Ground-state bootstrap of a Kerr oscillator with two-photon driving

A bosonic mode a has, with no cut-off on the number of quanta,
  H = a†²a² − 4a†a − 3(a†² + a²) + 0.5(a†²a + a†a²).
Bound its lowest eigenvalue E₀ on both sides.

Bounds, including derived ones, are rounded outwards (lower ones down, upper ones up). Widths and growth factors come from the printed numbers, and keep two significant digits.

Means are taken in a ground state, averaged over complex conjugation, so they are real. The equation of motion is
  [a, H] = 2a†a² + a†a + 0.5a² − 6a† − 4a
For y(m, n) = ⟨a†ᵐaⁿ⟩, stationarity is the recursion
  2(m − n) y(m + 1, n + 1) + 0.5(m − 2n) y(m + 1, n) + 0.5(2m − n) y(m, n + 1) + 6n y(m + 1, n − 1) + (m − n)(m + n − 5) y(m, n) − 6m y(m − 1, n + 1) − 0.5n(n − 1) y(m, n − 1) + 0.5m(m − 1) y(m − 1, n) + 3n(n − 1) y(m, n − 2) − 3m(m − 1) y(m − 2, n) = 0
Some of its first cases, as ⟨[O, H]⟩ = 0, are
  O = a: 2⟨a†a²⟩ + 0.5⟨a²⟩ + ⟨a†a⟩ − 10⟨a⟩ = 0
  O = a²: 4⟨a†a³⟩ + ⟨a³⟩ + 2⟨a†a²⟩ − 6⟨a²⟩ − 12⟨a†a⟩ + ⟨a⟩ − 6 = 0
  O = a†a²: 2⟨a†²a³⟩ + 1.5⟨a†²a²⟩ + 6⟨a³⟩ − 14⟨a†a²⟩ + ⟨a†a⟩ − 6⟨a⟩ = 0
  O = a³: 6⟨a†a⁴⟩ + 1.5⟨a⁴⟩ + 3⟨a†a³⟩ − 6⟨a³⟩ − 18⟨a†a²⟩ + 3⟨a²⟩ − 18⟨a⟩ = 0
No operator lowers the ground energy, so ⟨O†[H, O]⟩ ≥ 0:
  O = a: −2⟨a†²a²⟩ − 1.5⟨a†a²⟩ + 6⟨a²⟩ + 4⟨a†a⟩ ≥ 0
  O = a†: 2⟨a†²a²⟩ + 1.5⟨a†a²⟩ − 6⟨a²⟩ + 2⟨a⟩ − 4 ≥ 0
  O = a†a: −0.5⟨a†a²⟩ + 12⟨a²⟩ ≥ 0
  O = a²: −4⟨a†³a³⟩ − 3⟨a†²a³⟩ + 12⟨a†a³⟩ + 6⟨a†²a²⟩ − ⟨a†a²⟩ + 6⟨a²⟩ ≥ 0
  O = a†²: 4⟨a†³a³⟩ + 3⟨a†²a³⟩ − 12⟨a†a³⟩ + 18⟨a†²a²⟩ + 15⟨a†a²⟩ − 30⟨a²⟩ + 12⟨a⟩ − 12 ≥ 0

By themselves, squares O†O with O above degree 2 add nothing, since their leading terms can't cancel. They count in the rows that impose both ⟨O†O⟩ ≥ 0 and ⟨O†[H, O]⟩ ≥ 0. The table has the least and greatest ⟨H⟩ that the constraints allow, for all O up to a degree, from exactly checked semidefinite duals. The width between them is relative to 0.420, the best upper bound's gain over the best coherent state, whose energy is about −39.521.

constraints | free moments | lower | upper | width | seconds
squares only | 8 | −39.9414407 | none | — | 0.02
both, degree 2 | 7 | −39.9414407 | −9.111 | 73 | 0.04
both, degree 3 | 10 | −39.941438396 | −16.396 | 56 | 0.07
both, degree 4 | 13 | −39.941438396 | −16.404 | 56 | 0.1
both, degree 5 | 16 | −39.941438396 | −39.94143816 | 5.6×10⁻⁷ | 0.2

A trial state with 70 oscillator states gives E₀ ≤ −39.941438395. With constraints left out at degree 4, and a looser tolerance that alone can cost up to 5×10⁻⁹, each bound's distance from the opposite end of the best interval, [−39.941438396, −39.941438395], grows by the factor in brackets:

restriction | lower | upper
O above degree 2 only annihilates | −39.94143872 (×330) | −16.299 (×1.0)
O above degree 2 has at most one creation operator | −39.941438397 (×2.0) | −16.403 (×1.0)
⟨O†[H, O]⟩ ≥ 0 only to degree 3, stationarity kept | −39.941438398 (×3.0) | −16.403 (×1.0)
⟨O†O⟩ only to degree 3 | −39.941438396 (×1.0) | −16.403 (×1.0)

With ⟨H⟩ at most the trial state's energy, the constraints bound other means, beside uncertified values.

mean of | certified at degree 4 | an optimum with squares only
a†a | [7.12273, 7.12274] | 7.12
a†²a² | [48.79097, 48.79098] | 48.79
a† + a | [−5.32744, −5.32743] | −5.33
a†² + a² | [13.87568, 13.87569] | 13.88

The best coherent state, rounded to a = −2.6, gives E₀ ≤ −39.478. The ratio ⟨a†²a²⟩/⟨a†a⟩² is in [0.9617, 0.9618], so the number distribution is narrower than Poisson's. The variance of a + a† is in [0.7395, 0.7397], below the vacuum's 1.